Order of two Bloch levels at X in a tetragonal lattice with space group P4̄m2

A particle in the infinite continuum has H = −∇² + V, with

V = 0.1 C₁ − 0.05 C₂ + 0.05 C₃
C₁ = cos z
C₂ = cos x + cos y
C₃ = cos x sin z − cos y sin z

The coordinates are the phases bᵢ·r of the cell's reciprocal basis, so ∇² = ∂x² + ∂y² + 0.25∂z², with energies in units of ħ²b₁²/2m. Reciprocal vectors G = (h, j, l) have integer entries, and |G|² = h² + j² + 0.25l².

At Bloch vector k = (1/2, 0, 0), sector A is even under (x, y, z) → (−x, y, z) and (x, −y, z). Sector B is even under (x, −y, z), and odd under (−x, −y, z). Bound their lowest levels, E_A and E_B, and Δ = E_B − E_A.

Bounds are rounded outwards (lower ones down, upper ones up). Percentages, and bounds on Δ for this V, come from the printed numbers.

Term by term V ≥ −(0.1×1 + 0.05×2 + 0.05×2) = −0.3, and subdividing the cell proves V ≥ v = −0.201.

Sector A has symmetrized waves of kinetic energy 0.25, 0.5, 0.5, …, of which 13 are needed.

function | kinetic energy t | mean square
f₁ = cos(x/2) | 0.25 | 1/2
f₂ = cos(x/2) cos z | 0.5 | 1/4
f₃ = cos(x/2) sin z | 0.5 | 1/4
f₄ = cos(x/2) cos y | 1.25 | 1/4
f₅ = cos(x/2) cos 2z | 1.25 | 1/4
f₆ = cos(x/2) sin 2z | 1.25 | 1/4
f₇ = cos(x/2) cos y cos z | 1.5 | 1/8
f₈ = cos(x/2) cos y sin z | 1.5 | 1/8
f₉ = cos(3x/2) | 2.25 | 1/2
f₁₀ = cos(x/2) cos y sin 2z | 2.25 | 1/8
f₁₁ = cos(3x/2) cos z | 2.5 | 1/4
f₁₂ = cos(3x/2) sin z | 2.5 | 1/4
f₁₃ = cos(3x/2) sin 2z | 3.25 | 1/4

C₁f₁ = f₂
C₂f₁ = (1/2) f₁ + f₄ + (1/2) f₉
C₃f₁ = (1/2) f₃ − f₈ + (1/2) f₁₂
Vf₁ = −0.025 f₁ + 0.1 f₂ + 0.025 f₃ − 0.05 f₄ − 0.05 f₈ − 0.025 f₉ + 0.025 f₁₂
C₁f₂ = (1/2) f₁ + (1/2) f₅
C₂f₂ = (1/2) f₂ + f₇ + (1/2) f₁₁
C₃f₂ = (1/4) f₆ − (1/2) f₁₀ + (1/4) f₁₃
Vf₂ = 0.05 f₁ − 0.025 f₂ + 0.05 f₅ + 0.0125 f₆ − 0.05 f₇ − 0.025 f₁₀ − 0.025 f₁₁ + 0.0125 f₁₃

So f₁ has energy θ = 0.25 − 0.025 = 0.225, and squared couplings (after normalization) w₂ = 0.1²/2 = 0.005, w₃ = 0.025²/2 = 0.0003125, w₄ = 0.05²/2 = 0.00125, w₈ = 0.05²/4 = 0.000625, w₉ = 0.025² = 0.000625 and w₁₂ = 0.025²/2 = 0.0003125. Orthogonal to f₁ and f₂, H ≥ t + v ≥ 0.5 − 0.201 = 0.299. So E = 0.2007 is a lower bound if the Schur complement of H − E on f₁ and f₂ is nonnegative. Each other function lowers that by at most the product of its couplings over t + v − E, which leaves 1/2 × [[a, b], [b, c]], with
a = 0.0243 − 0.0003125/0.0983 − 0.00125/0.8483 − 0.000625/1.0983 − 0.000625/1.8483 − 0.0003125/2.0983 ≥ 0.01859
c = 0.13715 − (17/12800)/0.8483 − 0.000625/1.0983 − (1/6400)/1.8483 − 0.0003125/2.0983 − (1/12800)/2.8483 ≥ 0.13475
b = 0.05
As a > 0 and ac ≥ b², E_A ≥ 0.2007. From above, f₁ + u f₂ has energy (0.225 + 0.1 u + 0.2375 u²)/(1 + 0.5 u²), and u = −0.37 gives E_A ≤ 0.2064.

Sector B starts at t = 0.25, 0.5, 0.5, …, of which 13 are needed.

function | t | mean square
g₁ = sin(x/2) | 0.25 | 1/2
g₂ = sin(x/2) sin z | 0.5 | 1/4
g₃ = sin(x/2) cos z | 0.5 | 1/4
g₄ = sin(x/2) cos y | 1.25 | 1/4
g₅ = sin(x/2) sin 2z | 1.25 | 1/4
g₆ = sin(x/2) cos 2z | 1.25 | 1/4
g₇ = sin(x/2) cos y sin z | 1.5 | 1/8
g₈ = sin(x/2) cos y cos z | 1.5 | 1/8
g₉ = sin(3x/2) | 2.25 | 1/2
g₁₀ = sin(x/2) cos y sin 2z | 2.25 | 1/8
g₁₁ = sin(3x/2) sin z | 2.5 | 1/4
g₁₂ = sin(3x/2) cos z | 2.5 | 1/4
g₁₃ = sin(3x/2) sin 2z | 3.25 | 1/4

C₁g₁ = g₃
C₂g₁ = −(1/2) g₁ + g₄ + (1/2) g₉
C₃g₁ = −(1/2) g₂ − g₇ + (1/2) g₁₁
Vg₁ = 0.025 g₁ − 0.025 g₂ + 0.1 g₃ − 0.05 g₄ − 0.05 g₇ − 0.025 g₉ + 0.025 g₁₁
C₁g₃ = (1/2) g₁ + (1/2) g₆
C₂g₃ = −(1/2) g₃ + g₈ + (1/2) g₁₂
C₃g₃ = −(1/4) g₅ − (1/2) g₁₀ + (1/4) g₁₃
Vg₃ = 0.05 g₁ + 0.025 g₃ − 0.0125 g₅ + 0.05 g₆ − 0.05 g₈ − 0.025 g₁₀ − 0.025 g₁₂ + 0.0125 g₁₃

Here θ = 0.25 + 0.025 = 0.275, and w₂ = 0.025²/2 = 0.0003125, w₃ = 0.1²/2 = 0.005, w₄ = 0.05²/2 = 0.00125, w₇ = 0.05²/4 = 0.000625, w₉ = 0.025² = 0.000625 and w₁₁ = 0.025²/2 = 0.0003125. Keeping g₁ and g₃, with E = 0.2478 below 0.5 − 0.201:
a = 0.0272 − 0.0003125/0.0512 − 0.00125/0.8012 − 0.000625/1.0512 − 0.000625/1.8012 − 0.0003125/2.0512 ≥ 0.01844
c = 0.1386 − (17/12800)/0.8012 − 0.000625/1.0512 − (1/6400)/1.8012 − 0.0003125/2.0512 − (1/12800)/2.8012 ≥ 0.13608
b = 0.05
As a > 0 and ac ≥ b², E_B ≥ 0.2478. From above, g₁ + u g₃ has energy (0.275 + 0.1 u + 0.2625 u²)/(1 + 0.5 u²), and u = −0.37 gives E_B ≤ 0.2564.

So far 0.0414 ≤ Δ ≤ 0.0557, which already puts A lower. Now let P project on a sector's n functions of least kinetic energy, listed above or not. Ritz's upper bound ignores the rest. Schur's lower bound keeps the couplings to them, but lowers V to −0.201 among them. Aronszajn's lowers W = V + 0.201 ≥ 0 to WP(PWP)⁻¹PW, and also bounds the second level, which Temple's inequality needs.

sector | n | Ritz (upper) | Schur | Aronszajn | Temple | (upper − best lower)/splitting | time
A | 1 | 0.225 | 0.178 | 0.186 | 0.115 | 79% | 5 ms
A | 3 | 0.2054 | 0.2027 | 0.2028 | 0.1944 | 5.2% | 5 ms
A | 8 | 0.20364 | 0.20308 | 0.20309 | 0.19965 | 1.1% | 4 ms
A | 18 | 0.20313285 | 0.20313207 | 0.20313207 | 0.20312106 | 0.0016% | 5 ms
B | 1 | 0.275 | 0.211 | 0.221 | −0.064 | 109% | 6 ms
B | 3 | 0.2554 | 0.2522 | 0.2523 | 0.2435 | 6.2% | 4 ms
B | 8 | 0.25320 | 0.25274 | 0.25275 | 0.25002 | 0.91% | 6 ms
B | 18 | 0.25278683 | 0.25278582 | 0.25278582 | 0.25277193 | 0.0020% | 4 ms

Hence 0.04965297 ≤ Δ ≤ 0.04965476, and A is lower. Among all the levels at this k (uncertified), E_A is band 1 and E_B is band 2.

First-order perturbation theory gives Δ = 0.05. Second order gives 0.225 − 0.0053125/0.25 − 0.00125/1 − 0.000625/1.25 − 0.000625/2 − 0.0003125/2.25 ≈ 0.20155 for A, which is provably too low, by about 3.2% of |Δ|. For B it gives 0.275 − 0.0053125/0.25 − 0.00125/1 − 0.000625/1.25 − 0.000625/2 − 0.0003125/2.25 ≈ 0.25155, which is provably too low, by about 2.5% of |Δ|.

With λV in place of V, second order predicts Δ ≈ 0.05 λ.

λ | predicted | certified Δ
−1 | −0.0500 | [−0.0497, −0.0496]
0.25 | 0.0125 | [0.0124, 0.0125]
0.5 | 0.0250 | [0.0249, 0.0250]
1 | 0.0500 | [0.0496, 0.0497]
2 | 0.100 | [0.0978, 0.0979]
4 | 0.200 | [0.189, 0.190]